Smearing bounds for an electron gas in three bands

Point charges Z fill space on a rigid background of charge density −3/(4πr_s³), with Coulomb forces, in Hartree units. We bound the ground-state energy per particle, ε, at r_s = 0.3, 1, 15 and 50.

Species | Fixed share | Z | Principal masses | Statistics
A | 0.3 | 1 | 1 | Fermi, six flavours
B | 0.3 | 1 | 3, 3, 15 | Fermi, six flavours
C | 0.4 | 1 | 4, 4, 20 | Fermi, two flavours

Bounds are rounded outwards (lower ones down, upper ones up) unless marked ≈, and each species' trial energy is rounded up. Gaps come from the printed numbers.

Following Lieb and Narnhofer, smear each charge over a radius R, with a share Q(y) of it within yR. By Newton's theorem that lowers the repulsion, and with the self-energies Z²α/R added the electrostatic energy is positive. Here α = (1 + ∫₀¹Q²/y² dy)/2. The background costs ZβR²/(2r_s³) more, with β = ∫₀¹y² dQ. The best R = r_s∛(Zα/β) bounds the potential energy by −cZ^(5/3)/r_s, where c = (3/2)∛(α²β).

(a) The density ∝ y³(1 + 5y)(1 − y) has Q = (28/19)y⁶ + (96/19)y⁷ − (105/19)y⁸, so Q²/y² = (784/361)y¹⁰ + (5376/361)y¹¹ + (3336/361)y¹² − (20160/361)y¹³ + (11025/361)y¹⁴. Then 2α = 1 + 784/3971 + 448/361 + 3336/4693 − 1440/361 + 735/361 = 61760/51623, and β = 21/19 + 224/57 − 84/19 = 35/57. So ∛(α/β) = 0.9913 and c ≤ 0.9052.

(b) The density ∝ (1 − y⁴) has Q = (7/4)y³ − (3/4)y⁷, so Q²/y² = (49/16)y⁴ − (21/8)y⁸ + (9/16)y¹². Then 2α = 1 + 49/80 − 7/24 + 9/208 = 266/195, and β = 21/20 − 7/12 = 7/15. So ∛(α/β) = 1.135 and c ≤ 0.9016.

(c) The density ∝ y(1 + 3y²) has Q = (1/3)y⁴ + (2/3)y⁶, so Q²/y² = (1/9)y⁶ + (4/9)y⁸ + (4/9)y¹⁰. Then 2α = 1 + 1/63 + 4/81 + 4/99 = 6896/6237, and β = 2/9 + 1/2 = 13/18. So ∛(α/β) = 0.9148 and c ≤ 0.9066.

The uniform ball has α = β = 3/5 and c = 9/10, the best of these. Ideal Fermi seas, with the masses' geometric mean, bound the kinetic energy by (0.3 × 0.238054 + 0.3 × 0.0464050 + 0.4 × 0.0877000)/r_s² ≈ 0.120418/r_s². From above, fermions take the best of a Fermi sea, a polarized one and a polarized determinant of Gaussians on a bcc lattice. The species are either mixed but independent, or apart in neutral domains, and the table has each one's energy per particle.

r_s | 0.3 | 1 | 15 | 50
ε ≥, (a) | −1.680 | −0.7848 | −0.05982 | −0.01806
ε ≥, (b) | −1.668 | −0.7812 | −0.05958 | −0.01799
ε ≥, (c) | −1.685 | −0.7862 | −0.05991 | −0.01809
ε ≥, uniform balls | −1.663 | −0.7796 | −0.05947 | −0.01796
A mixed | 1.937 (sea) | 0.0254 (sea) | −0.02588 (crystal) | −0.00966 (crystal)
B mixed | −0.155 (sea) | −0.2125 (polarized) | −0.03299 (crystal) | −0.01084 (crystal)
C mixed | −0.090 (sea) | −0.2633 (polarized) | −0.03699 (crystal) | −0.01205 (crystal)
ε ≤, mixed | 0.499 | −0.1614 | −0.03245 | −0.01097
A apart | 4.844 (sea) | 0.2136 (sea) | −0.03405 (crystal) | −0.01366 (crystal)
B apart | 0.149 (sea) | −0.2045 (polarized) | −0.04695 (crystal) | −0.01581 (crystal)
C apart | 0.350 (sea) | −0.2899 (polarized) | −0.04865 (crystal) | −0.01609 (crystal)
ε ≤, apart | 1.638 | −0.1132 | −0.04376 | −0.01527
best gap/(0.9/r_s) | 72% | 69% | 26% | 15%